Ground-state bootstrap of a Kerr oscillator and one linear mode with one-photon driving

Bosonic modes a and b have, with no cut-off on the number of quanta,
  H = a†²a² + 2a†a + 4b†b + 2(b† + b) + 2(a†b + b†a).
Bound its lowest eigenvalue E₀ on both sides.

Bounds, including derived ones, are rounded outwards (lower ones down, upper ones up). Widths and growth factors come from the printed numbers, and keep two significant digits.

Means are taken in a ground state, averaged over complex conjugation, so they are real. The equations of motion are
  [a, H] = 2a†a² + 2a + 2b
  [b, H] = 2a + 4b + 2
Stationarity, ⟨[O, H]⟩ = 0, gives
  O = a: 2⟨a†a²⟩ + 2⟨a⟩ + 2⟨b⟩ = 0
  O = b: 2⟨a⟩ + 4⟨b⟩ + 2 = 0
  O = a²: 4⟨a†a³⟩ + 6⟨a²⟩ + 4⟨ab⟩ = 0
  O = a†b: −2⟨a†b†a²⟩ + 2⟨a†a⟩ + 2⟨b†a⟩ − 2⟨b†b⟩ + 2⟨a⟩ = 0
  O = ab: 2⟨a†a²b⟩ + 2⟨a²⟩ + 6⟨ab⟩ + 2⟨b²⟩ + 2⟨a⟩ = 0
No operator lowers the ground energy, so ⟨O†[H, O]⟩ ≥ 0:
  O = a: −2⟨a†²a²⟩ − 2⟨a†a⟩ − 2⟨b†a⟩ ≥ 0
  O = a†: 2⟨a†²a²⟩ + 6⟨a†a⟩ + 2⟨b†a⟩ + 2 ≥ 0
  O = b: −2⟨b†a⟩ − 4⟨b†b⟩ − 2⟨b⟩ ≥ 0
  O = b†: 2⟨b†a⟩ + 4⟨b†b⟩ + 2⟨b⟩ + 4 ≥ 0
  O = a†a: −2⟨b†a⟩ ≥ 0
  O = a†b: 2⟨a†²b†a²b⟩ − 2⟨a†b†a²⟩ + 2⟨a†b†ab⟩ + 2⟨b†²ab⟩ − 2⟨a†ab⟩ − 2⟨b†a⟩ − 2⟨b†b⟩ − 2⟨b⟩ ≥ 0

By themselves, squares O†O with O above weight 2 add nothing, since their leading terms can't cancel. They count in the rows that impose both ⟨O†O⟩ ≥ 0 and ⟨O†[H, O]⟩ ≥ 0. The weights are 1 for a and 2 for b. The table has the least and greatest ⟨H⟩ that the constraints allow, for all O up to a weight, from exactly checked semidefinite duals. The width between them is relative to 0.0442, the best upper bound's gain over the best coherent state, whose energy is about −1.7107.

constraints | free moments | lower | upper | width | seconds
squares only | 16 | −1.75566 | none | — | 0.02
both, weight 2 | 14 | −1.75566 | −1.7456 | 0.23 | 0.03
both, weight 3 | 33 | −1.75492909 | −1.7549264 | 6.1×10⁻⁵ | 0.1
both, weight 4 | 60 | −1.7549287572 | −1.7549287571 | 2.3×10⁻⁹ | 0.6

A trial state with 30 oscillator states a mode gives E₀ ≤ −1.7549287571. With constraints left out at weight 3, each bound's distance from the opposite end of the best interval, [−1.7549287572, −1.7549287571], grows by the factor in brackets:

restriction | lower | upper
O above weight 2 only annihilates | −1.75565 (×2200) | −1.7497 (×2200)
O above weight 2 has at most one creation operator | −1.7549299 (×3.4) | −1.754915 (×5.8)
no O above weight 2 mixes modes | −1.75505 (×360) | −1.75416 (×330)
⟨O†[H, O]⟩ ≥ 0 only to weight 2, stationarity kept | −1.75506 (×390) | −1.7537 (×520)
⟨O†O⟩ only to weight 2 | −1.75536 (×1300) | −1.75440 (×220)

With ⟨H⟩ at most the trial state's energy, the constraints bound other means, beside uncertified values.

mean of | certified at weight 3 | an optimum with squares only
a†a | [0.41603, 0.41604] | 0.42
b†b | [0.66572, 0.66573] | 0.67
a†²a² | [0.08422, 0.08423] | 0.083
a† + a | [1.25715, 1.25716] | 1.26
a†² + a² | [0.54498, 0.54499] | 0.54
a†b + b†a | [−1.03848, −1.03847] | −1.04
a†b† + ab | [−0.94067, −0.94066] | −0.94
a†b†ab | [0.23614, 0.23615] | not fixed

The best coherent state, rounded to a = 0.6 and b = −0.8, gives E₀ ≤ −1.7104. The ratio ⟨a†²a²⟩/⟨a†a⟩² is in [0.4865, 0.4867], so the number distribution is narrower than Poisson's. The variance of a + a† is in [0.7965, 0.7967], below the vacuum's 1. The covariance of a†a and b†b is negative, in [−0.04084, −0.04080].